Casimir bounds for Ni₁₄ as a 14-site fragment of the body-centred cubic lattice

All 14 sites are Ni²⁺ (s = 1). H = Σ J Sᵢ·Sⱼ over 24 bonds (model values, cm⁻¹):
J = 20 on 1–4, 1–5, 1–8, 1–9, 2–5, 2–6, 2–9, 2–10, 3–6, 3–7, 3–10, 3–11, 4–12, 5–12, 5–13, 6–13, 6–14, 7–14, 8–12, 9–12, 9–13, 10–13, 10–14, 11–14
Bound E₀, the lowest of its 4,782,969 energies, by splitting H into solvable pieces.

Bounds are rounded outwards (lower ones down, upper ones up). Gaps, the slack and its shares come from the printed numbers.

If H is a sum of pieces, E₀ is at least the sum of their lowest eigenvalues. S(A) sums the spins on the sites A, so S(A)² = Σ s(s+1) + 2Σ Sᵢ·Sⱼ. Two such spins of sizes a and b, coupled to c (written a ⊗ b → c), have S(A)·S(B) = [c(c+1) − a(a+1) − b(b+1)]/2. Images are under the 256 symmetries generated by (4 8), (1 12), (7 11), (6 10), (3 14), (1 3)(4 7)(5 6)(8 11)(9 10)(12 14) and (2 13).

Minimizing each bond, E₀ ≥ −24×20×1×(1 + 1) = −960. That would need S₁·S(4,5,8,9) = −4×2 = −8, below its minimum −5.

A star is a site with some of its neighbours. A linear program shares the couplings among stars:
  20 S₁·S(4,5,8,9) ≥ −20×1×(4 + 1) = −100; likewise S₃·S(6,7,10,11), S₁₂·S(4,5,8,9) and S₁₄·S(6,7,10,11)
  20 S₂·S(5,6,9,10) ≥ −20×1×(4 + 1) = −100; likewise S₁₃·S(5,6,9,10)
So E₀ ≥ −4×100 − 2×100 = −600. Bicliques such as S(1,12)·S(4,5,8,9) gain nothing.

Any state's mean energy bounds E₀ from above. A collinear state with 4…11 down satisfies every bond and gives −24×20 = −480. In a coupled state Sᵢ acts as gᵢS(A) (projection theorem), with g = 1 at first. Joining A to B adds the energy K times the product S(A)·S(B), where K = Σ J gᵢgⱼ over the bonds between them:
  Align S(1,12) to 2: g = 1/2.
  Align S(2,13) to 2: g = 1/2.
  Align S(3,14) to 2: g = 1/2.
  Align S(4,5,8,9) to 4: g = 1/4.
  Align S(6,7,10,11) to 4: g = 1/4.
  S(3,14) with S(6,7,10,11), 2 ⊗ 4 → 2: product (6 − 6 − 20)/2 = −10, K = 8×20×(1/4)×(1/2) = 20, energy −200; g scales by (6 − 10)/6 = −2/3 and 5/3.
  S(1,12) with S(4,5,8,9), 2 ⊗ 4 → 2: product (6 − 6 − 20)/2 = −10, K = 8×20×(1/4)×(1/2) = 20, energy −200; g scales by (6 − 10)/6 = −2/3 and 5/3.
  S(1,4,5,8,9,12) with S(3,6,7,10,11,14), 2 ⊗ 2 → 4: product (20 − 6 − 6)/2 = 4, K = 0, energy 0; g scales by 1/2 and 1/2.
  S(1,3…12,14) with S(2,13), 4 ⊗ 2 → 2: product (6 − 20 − 6)/2 = −10, K = 8×20×(5/24)×(1/2) = 50/3, energy −500/3.
So E₀ ≤ −2×200 − 500/3 = −1700/3, with S = 2.

method | certified E₀ | relative gap to −583.09
24 bonds | ≥ −960.00 | 65%
+ 114 stars | ≥ −600.00 | 2.9%
+ 51 bicliques | ≥ −600.00 | 2.9%
+ mixtures of S(A)², S(B)², S(A)·S(B) on pairs, ≤ 6 connected sites, stars or bicliques (<0.1 s) | ≥ −600.00 | 2.9%
SDP, ⟨O†O⟩ ≥ 0 for O linear in the spins (16 moments, <0.1 s) | ≥ −960.01 | 65%
SDP, O quadratic (317 moments, 0.3 s) | ≥ −585.06 | 0.34%
collinear | ≤ −480.00 | 18%
coupled | ≤ −566.66 | 2.8%
matrix-product state (61 multiplets kept, S = 2, 2 s) | ≤ −583.09 | 0

Uncertified ⟨Sᵢ·Sⱼ⟩, averaged over images, in the matrix-product state (coupled state in brackets): −1.295 (−1.250) on 1–4, −1.155 (−1.250) on 1–5, −1.194 (−1.042) on 2–5. The last split's slack, −583.09 + 600 = 16.91, divides among its pieces by how far their means in that state (from unrounded correlations) exceed their minima:
piece | mean | minimum | share with images
20 S₂·S(5,6,9,10) | −95.5 | −100 | 53%
20 S₁·S(4,5,8,9) | −98.02 | −100 | 47%